Certified correlations of the spin-1 XXZ comb with single-ion anisotropy

Each cell n ∈ ℤ has spins aₙ and bₙ of length 1 (ħ = 1), and

H = Σₙ [aˣₙaˣₙ₊₁ + aʸₙaʸₙ₊₁ + 0.5 aᶻₙaᶻₙ₊₁ − 0.75 (aˣₙbˣₙ + aʸₙbʸₙ) − 0.375 aᶻₙbᶻₙ − (aᶻₙ)² − (bᶻₙ)²].

Bound the mean of O = (aᶻₙ)², averaged over n, in every ground state, and then other correlations.

Bounds, including those on probabilities, are rounded outwards (lower ones down, upper ones up). Widths and probabilities come from the printed bounds.

The spectrum of O runs from 0 to 1. A matrix-product state of bond dimension χ = 48 has energy at most U = −3.1637 per cell. A ground state of H is a trial state for H + tΣₙO, so if that operator's energy is at least L(t), then t⟨O⟩ ≥ L(t) − U.

For t = 2, that operator is the sum of the translates of

K = aˣ₁aˣ₂ + aʸ₁aʸ₂ + 0.5 aᶻ₁aᶻ₂ − 0.75 (aˣ₁bˣ₁ + aʸ₁bʸ₁) − 0.375 aᶻ₁bᶻ₁ + (aᶻ₁)² − (bᶻ₁)².

The sectors of K begin at −2.212 for total Sᶻ = 0, −2.421 for ±1, −1.847 for ±2 and 0.125 for ±3. So ⟨O⟩ ≥ (−2.421 + 3.1637)/2 ≥ 0.371.

For t = −2, take

K = 0.5 (aˣ₁aˣ₂ + aʸ₁aʸ₂) + 0.5 (aˣ₂aˣ₃ + aʸ₂aʸ₃) + 0.35 aᶻ₁aᶻ₂ + 0.15 aᶻ₂aᶻ₃ − 0.45 (aˣ₁bˣ₁ + aʸ₁bʸ₁) − 0.3 (aˣ₂bˣ₂ + aʸ₂bʸ₂) − 0.15 aᶻ₁bᶻ₁ − 0.225 aᶻ₂bᶻ₂ − 0.25 (aᶻ₁)² − 2.8 (aᶻ₂)² + 0.05 (aᶻ₃)² − 0.5 (bᶻ₁)² − 0.5 (bᶻ₂)².

The lowest sectors of K begin at −4.980 for total Sᶻ = 0, −5.0371 for ±1 and −4.917 for ±2. So ⟨O⟩ ≤ (−5.038 + 3.1637)/(−2) ≤ 0.938.

Averaged over translations, any state's density matrix on the consecutive sites a₁, b₁, a₂, b₂, a₃, b₃ (written a₁…b₃) has equal marginals on its first and last four spins. Minimizing the energy over all such matrices, at round values of t picked with hindsight from the optimization below, gives:

t | L(t) | ⟨O⟩
−2 | −5.010 | ≤ 0.924
−1 | −4.065 | ≤ 0.902
−0.5 | −3.616 | ≤ 0.905
0.2 | −3.0611 | ≥ 0.513
0.5 | −2.870 | ≥ 0.587
1 | −2.603 | ≥ 0.560

With t optimized for each side, and shown rounded, the interval closes as follows. Each row rests on separate certificates, which are not printed. Widths are fractions of the operator's spectral range.

best cluster tried of each length, by L(0) | L(0) | best t (lower, upper) | ⟨O⟩ | width | time
a₁b₁a₂ | −3.575 | 2.35, −5.9 | 0.375 to 0.978 | 60% | 0.09 s
a₁…b₂ | −3.546 | 2.26, −5.7 | 0.388 to 0.977 | 59% | 0.2 s
a₁…a₃ | −3.242 | 0.834, −1.09 | 0.540 to 0.915 | 38% | 0.4 s
a₁…b₃ | −3.206 | 0.50, −0.733 | 0.587 to 0.898 | 31% | 2 s

Without any U, a₁…b₃ allows 0 to 1; with U = −2.948 (χ = 1), 0.397 to 0.997; with U = −3.122 (χ = 2), 0.521 to 0.940; with U = −3.1552 (χ = 4), 0.571 to 0.909.

The same method bounds other means. The last two columns, from the density matrix that gives L(0) and from the trial state, are uncertified.

operator | spectral range | proved on a₁…b₃ | width | at L(0) | trial state
aˣₙaˣₙ₊₁ + aʸₙaʸₙ₊₁ | 2.828 | −1.085 to −0.492 | 21% | −0.813 | −0.652
aᶻₙaᶻₙ₊₁ | 2 | −0.830 to −0.259 | 29% | −0.574 | −0.681
aˣₙbˣₙ + aʸₙbʸₙ | 2.828 | 0.026 to 0.758 | 26% | 0.291 | 0.160
aᶻₙbᶻₙ | 2 | −0.029 to 0.858 | 44% | 0.515 | 0.710
(aᶻₙ)² | 1 | 0.587 to 0.898 | 31% | 0.757 | 0.816
(bᶻₙ)² | 1 | 0.759 to 1 | 24% | 0.937 | 0.969
bᶻₙaᶻₙ₊₁ | 2 | −0.862 to −0.019 | 42% | −0.540 | −0.721
bˣₙaˣₙ₊₁ + bʸₙaʸₙ₊₁ | 2.828 | −0.791 to −0.008 | 28% | −0.363 | −0.226
bᶻₙbᶻₙ₊₁ | 2 | −0.999 to 0.121 | 56% | −0.830 | −0.937

These averages over n have consequences. The spin aₙ has z component 0 with mean probability 10.2 to 41.3%. The spin bₙ has z component 0 with mean probability 0.0 to 24.1%. The signs of ⟨aᶻₙbᶻₙ⟩ and ⟨bᶻₙbᶻₙ₊₁⟩ stay open.